Which solvable potential comes closest to a sum of two powers in five dimensions?

In the continuum in five dimensions, H = −∇² + V(r) (ħ = 1, mass ½), with V(r) = r − 15/r^(3/2). With n radial nodes, bound the levels (n = 0, ℓ = 1), (n = 1, ℓ = 0), (n = 1, ℓ = 1) and (n = 2, ℓ = 0) by pointwise comparison with solvable potentials. Errors, in brackets, are relative to the kinetic energy.

Bounds are rounded outwards (lower ones down, upper ones up). Errors and the gap come from the printed numbers.

Let U be V plus the centrifugal term. If U − W ≥ c everywhere, min–max puts each level above c plus W's level, and U − W ≤ c puts it below. Each c is proved in interval arithmetic, for rounded parameters. Only some of the forms tried are listed. On each side the last is the best, leaving aside any that barely improves on a simpler one. Errors are measured from the middle of the node count's interval.

For n = 0, ℓ = 1, U = r − 15/r^(3/2) + 6/r², and a validated node count gives −9.302 < E < −9.301, with a kinetic energy near 31.2.
- The Kratzer form, W = s(s − 1)/r² − b/r, has the level −b²/(2n + 2s)². With s = 2.06 and b = 16.4: W = 2.1836/r² − 16.4/r and U − W ≥ 5.845, tightest at r ≈ 0.36 and 2.1. Adding −(16.4/4.12)² ≈ −15.84504 gives E ≥ −10.01 (2.3%).
- The Eckart form, W = s(s − 1)α²/sinh²(αr) − bα coth(αr), has the level −b²/(2n + 2s)² − α²(n + s)² if b > 2α(n + s)². With α = 0.93, s = 2.3 and b = 21.6: W = 2.586051/sinh²(0.93r) − 20.088 coth(0.93r) and U − W ≥ 17.116, tightest at r ≈ 0.75. Adding −(21.6/4.6)² − 2.139² ≈ −26.624 gives E ≥ −9.51 (0.67%).
- The oscillator form, W = s(s − 1)/r² + b²r², has the level b(4n + 2s + 1). With s = 3 and b = 3.19: W = 6/r² + 10.1761r² and U − W ≤ −24.1, tightest at r ≈ 1.0. Adding 3.19·7 ≈ 22.33 gives E ≤ −1.7 (24%).
- The trigonometric Rosen–Morse form, W = s(s − 1)α²/sin²(αr) − bα cot(αr), has the level −b²/(2n + 2s)² + α²(n + s)² inside a wall at π/α. With α = 0.12, s = 3 and b = 28.8: W = 0.0864/sin²(0.12r) − 3.456 cot(0.12r) and U − W ≤ 16.24, tightest at r ≈ 0.63. Adding 0.36² − (28.8/6)² ≈ −22.91 gives E ≤ −6.6 (8.7%).
- From above, the search found no gain from moving s away from 3 in the oscillator form.
The gap is 9.3%. This is how far the two best curves lie from U:
r | 0.22 | 0.38 | 0.62 | 0.96 | 1.4
probability inside r | 2% | 15% | 50% | 85% | 98%
Eckart, below | 0.33 | 0.10 | 0.03 | 0.09 | 0.70
trigonometric Rosen–Morse, above | 30.53 | 4.19 | 0.01 | 1.39 | 3.55

For n = 1, ℓ = 0, U = r − 15/r^(3/2) + 2/r², and a validated node count gives −21.50 < E < −21.49, with a kinetic energy near 67.1.
- Kratzer, with s = 1.04 and b = 29.4: W = 0.0416/r² − 29.4/r and U − W ≥ 9.55, tightest at r ≈ 0.072 and 4.4. Adding −(29.4/4.08)² ≈ −51.92 gives E ≥ −42.4 (31%).
- Eckart, with α = 2.5, s = 1.39 and b = 42.1: W = 3.388125/sinh²(2.5r) − 105.25 coth(2.5r) and U − W ≥ 88.81, tightest at r ≈ 0.048 and 0.49. Adding −(42.1/4.78)² − 5.975² ≈ −113.27 gives E ≥ −24.5 (4.5%).
- Oscillator, with s = 2 and b = 1.09: W = 2/r² + 1.1881r² and U − W ≤ −8.05, tightest at r ≈ 2.0. Adding 1.09·9 ≈ 9.81 gives E ≤ 1.8 (35%).

For n = 1, ℓ = 1, U = r − 15/r^(3/2) + 6/r², and a validated node count gives −1.088 < E < −1.087, with a kinetic energy near 11.4.
- Kratzer, with s = 2.05 and b = 16.3: W = 2.1525/r² − 16.3/r and U − W ≥ 5.805, tightest at r ≈ 2.1. Adding −(16.3/6.1)² ≈ −7.140 gives E ≥ −1.34 (2.2%).
- Eckart, with α = 0.3, s = 2.14 and b = 17.6: W = 0.219564/sinh²(0.3r) − 5.28 coth(0.3r) and U − W ≥ 7.463, tightest at r ≈ 0.31 and 1.8. Adding −(17.6/6.28)² − 0.942² ≈ −8.742 gives E ≥ −1.28 (1.7%).
- Oscillator, with s = 3 and b = 0.676: W = 6/r² + 0.456976r² and U − W ≤ −3.97, tightest at r ≈ 2.9. Adding 0.676·11 ≈ 7.44 gives E ≤ 3.5 (40%).
- Trigonometric Rosen–Morse, with α = 0.23, s = 3 and b = 19.8: W = 0.3174/sin²(0.23r) − 4.554 cot(0.23r) and U − W ≤ 5.9, tightest at r ≈ 1.5 and 7.6. Adding 0.92² − (19.8/8)² ≈ −5.28 gives E ≤ 0.7 (16%).

For n = 2, ℓ = 0, U = r − 15/r^(3/2) + 2/r², and a validated node count gives −4.44 < E < −4.43, with a kinetic energy near 19.7.
- Kratzer, with s = 0.94 and b = 28.1: W = −0.0564/r² − 28.1/r and U − W ≥ 9.26, tightest at r ≈ 0.080 and 4.3. Adding −(28.1/5.88)² ≈ −22.84 gives E ≥ −13.6 (47%).
- Eckart, with α = 1.2, s = 1.24 and b = 35.1: W = 0.428544/sinh²(1.2r) − 42.12 coth(1.2r) and U − W ≥ 38.18, tightest at r ≈ 1.2. Adding −(35.1/6.48)² − 3.888² ≈ −44.46 gives E ≥ −6.3 (9.5%).
- Oscillator, with s = 2 and b = 0.527: W = 2/r² + 0.277729r² and U − W ≤ −2.19, tightest at r ≈ 3.5. Adding 0.527·13 ≈ 6.85 gives E ≤ 4.7 (46%).

By these comparisons, the step from (n = 1, ℓ = 0) up to (n = 0, ℓ = 1) is between −12 and 18, which leaves their order open.